Building the Kantorovich potential of six electrons on 11 sites of a simple cubic lattice

A finite lattice model has six electrons, at most one per site. The sites are A (1,0,0), B (0,0,1), C (1,0,1), D (1,1,1), E (1,2,1), F (1,0,2), G (1,2,2), H (2,2,2), J (2,3,2), K (2,2,3), L (2,2,4). The screened pair energy 200 exp(−r/3)/r is rounded to w = 143, 88, 65, 51, 42, 36, 28, 25, 22, 20, 18, 15, 12, 9 at squared distances r² = 1, 2, 3, 4, 5, 6, 8, 9, 10, 11, 12, 14, 17, 21. The mean occupations are ρ = A 0.5, B 0.3, C 0.5, D 0.4, E 0.4, F 0.5, G 0.4, H 0.7, J 0.7, K 0.8, L 0.8. A plan is a mixture of configurations (lists of occupied sites) with these means, and V is the least mean repulsion of any plan. No quantum state with these occupations has less.

The pair energies are
   B   C   D   E   F   G   H   J   K   L
A 88 143  88  42  51  28  25  15  15   9
B    143  88  42  88  36  25  15  18  12
C        143  51 143  42  36  20  25  15
D            143  88  88  65  36  36  20
E                 42 143  88  65  42  22
F                     51  42  22  36  25
G                        143  88  88  42
H                            143 143  51
J                                 88  42
K                                    143

Given any potential u on the sites, call a configuration's repulsion minus its sum of u its net energy. If c is the lowest of the 462 net energies, averaging gives V ≥ c + Σ u_i ρ_i. Start from the Hartree potential Σ_{j≠i} w_ij ρ_j, rounded: u = A 234, B 278, C 352, D 394, E 353, F 289, G 429, H 433, J 313, K 386, L 241. The lowest is ADFGJK, with c = 818 − 234 − 394 − 289 − 429 − 313 − 386 = −1227, so V ≥ −1227 + 2015.1 = 788.1.

If every lowest configuration has at most k electrons in a set S, but ρ(S) > k, raising u on S by δ gains δ(ρ(S) − k), until a fuller configuration ties. Each step scans many sets for an S with a large gain. It lists the configurations that are lowest, then one that ties with them soonest and its present net energy.
1. S = ACHJKL has ρ = 4 but gets 3 from ADFGJK. BCEHJL has 4 there, at 770 − 278 − 352 − 353 − 433 − 313 − 241 = −1200, so δ = 27. Now u = (261, 278, 379, 394, 353, 289, 429, 460, 340, 413, 268), c = −1308, V ≥ 815.1.
2. S = FHKL has ρ = 2.8 but gets 2 from ADFGJK, BCEHJL. BCEHKL has 3 there, at 856 − 278 − 379 − 353 − 460 − 413 − 268 = −1295, so δ = 13. Now u = (261, 278, 379, 394, 353, 302, 429, 473, 340, 426, 281), c = −1334, V ≥ 825.5.
3. S = HJK has ρ = 2.2 but gets 2 from ADFGJK, BCEHJL, BCEHKL. BCEHJK has 3 there, at 944 − 278 − 379 − 353 − 473 − 340 − 426 = −1305, so δ = 29. Now u = (261, 278, 379, 394, 353, 302, 429, 502, 369, 455, 281), c = −1392, V ≥ 831.3.
4. S = FGHKL has ρ = 3.2 but gets at most 3 from ADFGJK, BCEHJK, BCEHJL, BCEHKL. AEFHKL has 4 there, at 776 − 261 − 353 − 302 − 502 − 455 − 281 = −1378, so δ = 14. Now u = (261, 278, 379, 394, 353, 316, 443, 516, 369, 469, 295), c = −1434, V ≥ 834.1.
5. S = ABJKL has ρ = 3.1 but gets 3 from ADFGJK, AEFHKL, BCEHKL. BCGJKL has 4 there, at 817 − 278 − 379 − 443 − 369 − 469 − 295 = −1416, so δ = 18. Now u = (279, 296, 379, 394, 353, 316, 443, 516, 387, 487, 313), c = −1488, V ≥ 835.9.
6. S = EGHJ has ρ = 2.2 but gets 2 from ADFGJK, AEFHKL, BCEHKL, BCGJKL. BCGHJL has 3 there, at 853 − 296 − 379 − 443 − 516 − 387 − 313 = −1481, so δ = 7. Now u = (279, 296, 379, 394, 360, 316, 450, 523, 394, 487, 313), c = −1502, V ≥ 837.3.
7. S = HJK has ρ = 2.2 but gets 2 from ADFGJK, AEFHKL, BCEHKL, BCGHJL, BCGJKL. ADFHJK has 3 there, at 893 − 279 − 394 − 316 − 523 − 394 − 487 = −1500, so δ = 2. Now u = (279, 296, 379, 394, 360, 316, 450, 525, 396, 489, 313), c = −1506, V ≥ 837.7.
8. S = DEJL has ρ = 2.3 but gets 2 from ADFGJK, ADFHJK, AEFHJK, AEFHKL, BCEHKL, BCGHJL, BCGJKL. AEFHJL has 3 there, at 684 − 279 − 360 − 316 − 525 − 396 − 313 = −1505, so δ = 1. Now u = (279, 296, 379, 395, 361, 316, 450, 525, 397, 489, 314), c = −1508, V ≥ 838.

The lowest configurations can now be mixed into ρ, and such a plan attains the bound:
probability | configuration | repulsion | sum of u
0.2 | ADFHJK | 893 | 2401
0.2 | AEFHKL | 776 | 2284
0.2 | CDGJKL | 916 | 2424
0.1 | AEFHJL | 684 | 2192
0.1 | BCEHKL | 856 | 2364
0.1 | BCGHJL | 853 | 2361
0.1 | BCGJKL | 817 | 2325
Hence V = 0.2·893 + 0.2·776 + 0.2·916 + 0.1·684 + 0.1·856 + 0.1·853 + 0.1·817 = 838, which is 169.29 below the mean field, Σ_{i<j} w_ij ρ_i ρ_j = 1007.29. Relative to that 169.29, the gap was 29% initially, 7.4% after step 2, 2.3% after step 4, 0.41% after step 6 and 0.18% after step 7.